Exactly solvable pieces for the spin-1/2 Heisenberg model on a bond-depleted square lattice, J = (1/2, −1, −3/4, 3/4)

Spins 1/2 sit on an infinite square lattice with 1/8 of its bonds removed. Its 2D cell has four sites (A1, A2, B, C), and A1(1,0) is A1 shifted by (1,0) cells. Each cell's seven bonds form four symmetry classes:
class 1, J₁ = 1/2: A1–A1(1,0), A2–A2(1,0) (making chains)
class 2, J₂ = −1: B–B(1,0) (making chains)
class 3, J₃ = −3/4: A1–C, A2–C(0,1) (making three-site paths)
class 4, J₄ = 3/4: A1–B, A2–B (making three-site paths)
H = Σ J Sᵢ·Sⱼ counts each bond once, with ħ = 1. Bound the ground-state energy per site, e.

Decimal bounds are rounded outwards (lower ones down, upper ones up). Gaps and percentages come from the printed numbers.

Let cₖ be the mean of ⟨S·S⟩ over class k. The classes have 1/2, 1/4, 1/2 and 1/2 bonds per site, so e = (1/4)c₁ − (1/4)c₂ − (3/8)c₃ + (3/8)c₄. An operator inequality on a small piece, averaged over its symmetry copies, constrains c₁, c₂, c₃ and c₄ in any state. Minimizing e under such constraints gives a lower bound. A piece's sites are numbered as listed, and a sum of spins shares its letter with its quantum number.

Single bonds allow −3/4 ≤ c₁, c₂, c₃, c₄ ≤ 1/4, so e ≥ −5/8, with the optimum c = (−3/4, 1/4, 1/4, −3/4).

Stars.
(a) On the two-arm star {B, A1, A2}, K = S₂+S₃ and T = S₁+K give S₁·K = (1/2)T(T+1) − (1/2)K(K+1) − 3/8, with minimum −1 at (K, T) = (1, 1/2) (next 0 at (0, 1/2), then 1/2 at (1, 3/2)). Its two bonds of class 4 give 2c₄ ≥ −1, which the last optimum's −3/2 violates.
(b) On the three-arm star {A1, B, A1(1,0), A1(−1,0)}, K = S₂+S₃+S₄ and T = S₁+K give S₁·K = (1/2)T(T+1) − (1/2)K(K+1) − 3/8, with minimum −5/4 at (K, T) = (3/2, 1) (next −3/4 at (1/2, 0), then 1/4 at (1/2, 1)). Its bonds 1–3, 1–4 (class 1) and 1–2 (class 4) give 2c₁ + c₄ ≥ −5/4, which the last optimum's −9/4 violates.
By c₂ ≤ 1/4, c₃ ≤ 1/4, (a) and (b), e = (1/4)(−c₂) + (3/8)(−c₃) + (1/8)(2c₄) + (1/8)(2c₁ + c₄) ≥ −1/16 − 3/32 − 1/8 − 5/32 = −7/16, now at c = (−3/8, 1/4, 1/4, −1/2).

Complete multipartite pieces gain nothing, as c = (−3/8, 1/4, 1/4, −1/2) still satisfies the one inequality kept for these pieces: c₁ + c₂ + 2c₄ ≥ −2, from equal weights on the square {A1, B(1,0), B, A1(1,0)} (opposite corners first).

Trial states give upper bounds.
Put B down and A1, A2 and C up in every cell. Then 0 of 2, 0 of 1, 0 of 2 and 2 of 2 bonds are antiparallel, so c = (1/4, 1/4, 1/4, −1/4) and e ≤ −3/16 = −0.1875.
On each antiparallel bond, with i up and j down, now apply exp(−2iθ SˣᵢSʸⱼ), and write s = sin θ, u = cos θ. These gates commute, and a partner of spin S shortens a site's mean spin by u^(2S). Summing 2S over a site's partners gives m = 1 (A1, A2), 2 (B) and 0 (C). With g = uᵐ⁻¹, a gated bond's ⟨S·S⟩ is multiplied by gᵢgⱼ + s(gᵢ + gⱼ), and any other's by u^(2S) for each partner that its ends don't share:
  c₁ = (1/4)u²
  c₂ = (1/4)u⁴
  c₃ = (1/4)u
  c₄ = −(1/4)u − (1/4)s − (1/4)su
At s = 0.52, c ≈ (0.1824, 0.1331, 0.2135, −0.4546) and e ≤ −0.2382.
Or isolate the bond {A1, C} and the bond {A2, B}, repeated in every cell. Rotation-averaged ground states make all other bonds vanish. So e ≤ (−3/16 − 9/16)/4 = −3/16 = −0.1875.

Each row keeps the pieces above it, except in the last column. Gaps run from the exact fractions above to the −0.2382 of the gated state, relative to its magnitude.
pieces added | inequalities kept for these pieces (the strongest for each left side) | e ≥ | gap | e ≥ from these and single bonds
single bonds | 8 | −0.6250 | 162% | −0.6250
stars | 14 | −0.4375 | 84% | −0.4375
complete multipartite pieces | 1 | −0.4375 | 84% | −0.6250
Of the inequalities kept in all rows together, twelve aren't printed above, as no bound in the table needs them.

So −0.4375 ≤ e ≤ −0.2382. The gated state leaves slack 0.1169 in c₂ ≤ 1/4, 0.0365 in c₃ ≤ 1/4, 0.0908 in (a) and 1.1602 in (b). Multiplied by 1/4, 3/8, 1/8 and 1/8, that is 15%, 7%, 6% and 73% of the gap of 0.1993 (101% in all, owing to rounding). With e ≤ −0.2382, single bonds and the lettered inequalities force c₂ ≥ −0.548; c₃ ≥ −0.282; c₄ ≥ −0.500.

Varying J₄ alone also uses:
  2c₁ ≥ −1, from equal weights on the two-arm star {A1, A1(1,0), A1(−1,0)}
The bound is then a broken line:
J₄ | optimal c | e ≥
0 to 1/4 | (−1/2, 1/4, 1/4, −1/4) | −9/32 − (1/8)J₄
1/4 to 2 | (−3/8, 1/4, 1/4, −1/2) | −1/4 − (1/4)J₄